Local energies of the spin-½ Ising asymmetric sawtooth chain with a field along x

Each cell n ∈ ℤ has spins aₙ and bₙ of length ½ (ħ = 1), and

H = Σₙ [aᶻₙbᶻₙ + 2 bᶻₙaᶻₙ₊₁ + 0.25 aᶻₙaᶻₙ₊₁ − 0.75 (aˣₙ + bˣₙ)].

Bound the ground-state energy per cell, e, by Barta's inequality with Jastrow functions.

Bounds are rounded outwards (lower ones down, upper ones and ⟨H⟩ up). Gaps come from the printed bounds.

No off-diagonal element in the z basis is positive. The ground state is then nonnegative, so for any ψ > 0, e is an average of the local energy Hψ/ψ per cell over configurations, and at least its minimum. A pattern lists the sites in the order a₁, b₁, a₂, … and repeats.

For ψ = 1 the local energy is 0.0625 on ↑↑, −1.4375 on ↑↓, −0.6875 on ↑↑↑↓, −0.8125 on ↑↑↓↑, −1.0625 on ↑↑↓↓ and −1.1875 on ↑↑↓↑↓↓, and a search of all patterns finds nothing lower than −1.4375.

For ψ = Πₙ u^(2 aᶻₙbᶻₙ) v^(2 bᶻₙaᶻₙ₊₁), lowering aᶻₙ multiplies ψ by u^(−2bᶻₙ) v^(−2bᶻₙ₋₁); lowering bᶻₙ, by u^(−2aᶻₙ) v^(−2aᶻₙ₊₁) (with the values before the move).

pattern | local energy | at u = 3/4, v = 3/5
↑↑ | 0.8125 − 0.75u⁻¹v⁻¹ | −0.8542
↑↓ | −0.6875 − 0.75uv | −1.0250
↑↑↑↓ | 0.0625 − 0.1875(u⁻¹v⁻¹ + u⁻¹v + uv⁻¹ + uv) | −0.8229
↑↑↓↑ | −0.0625 − 0.1875(u⁻¹v⁻¹ + u⁻¹v + uv⁻¹ + uv) | −0.9479
↑↑↓↓ | −0.3125 − 0.75u⁻¹v | −0.9125
↑↑↓↑↓↑ | −13/48 − 0.125(u⁻¹v⁻¹ + u⁻¹v + uv⁻¹) − 0.375uv | −0.9736
↑↑↓↑↓↓ | −0.4375 − 0.5u⁻¹v − 0.25uv | −0.9500

Each piece of the local energy depends on at most three consecutive spins, so a configuration is a path through overlapping words, and the lowest is a cycle. The table shows a few, including the lowest from a search of them all, the pattern ↑↓, so e ≥ −1.025.

A matrix-product state of bond dimension 16 gives e ≤ −0.9414. Each row below optimizes one factor for every product of z components of its type and of even degree. Distances count places in the order above. The factors printed above were simplified, so a row of the same type can do better. A gap is the distance to −0.9414 as a fraction of |e| ≈ 0.9414.

products | factors | e ≥ | gap | some lowest patterns | ⟨H⟩ in ψ | time
pairs, distance ≤ 1 | 2 | −0.999 | 6.1% | ↑↑, ↑↓, ↓↑ | −0.929 | 0.01 s
pairs, distance ≤ 2 | 4 | −0.965 | 2.5% | ↑↓, ↓↑, ↑↑↓↑ | −0.9396 | 0.02 s
pairs, distance ≤ 3 | 6 | −0.957 | 1.7% | ↑↓, ↓↑, ↑↑↓↑ | −0.94059 | 0.04 s
pairs, distance ≤ 4 | 8 | −0.953 | 1.2% | ↑↓, ↓↑, ↑↑↓↓ | −0.94082 | 0.06 s
pairs, distance ≤ 5 | 10 | −0.9515 | 1.1% | ↑↓, ↓↑, ↑↑↑↓↑↓ | −0.94077 | 0.2 s
pairs, distance ≤ 6 | 12 | −0.9509 | 1.0% | ↑↓, ↓↑, ↑↑↓↑↓↓ | not computed | 0.5 s
degree ≤ 4, distance ≤ 3 | 8 | −0.954 | 1.3% | ↑↑, ↑↓, ↓↑ | −0.94081 | 0.06 s
degree ≤ 4, distance ≤ 4 | 16 | −0.9478 | 0.68% | ↑↓, ↓↑, ↑↑↓↓ | −0.94132 | 0.1 s

So local energies and that state give −0.9478 ≤ e ≤ −0.9414. The lower bound comes from the optimized factors of the row “degree ≤ 4, distance ≤ 4”, by a separate certificate that is not printed. For comparison, locally translation-invariant density matrices on seven spins give e ≥ −0.9434 (0.4 s), a gap of 0.0020, which is 3.2 times narrower than the 0.0064 of local energies. Altogether, with those density matrices, −0.9434 ≤ e ≤ −0.9414.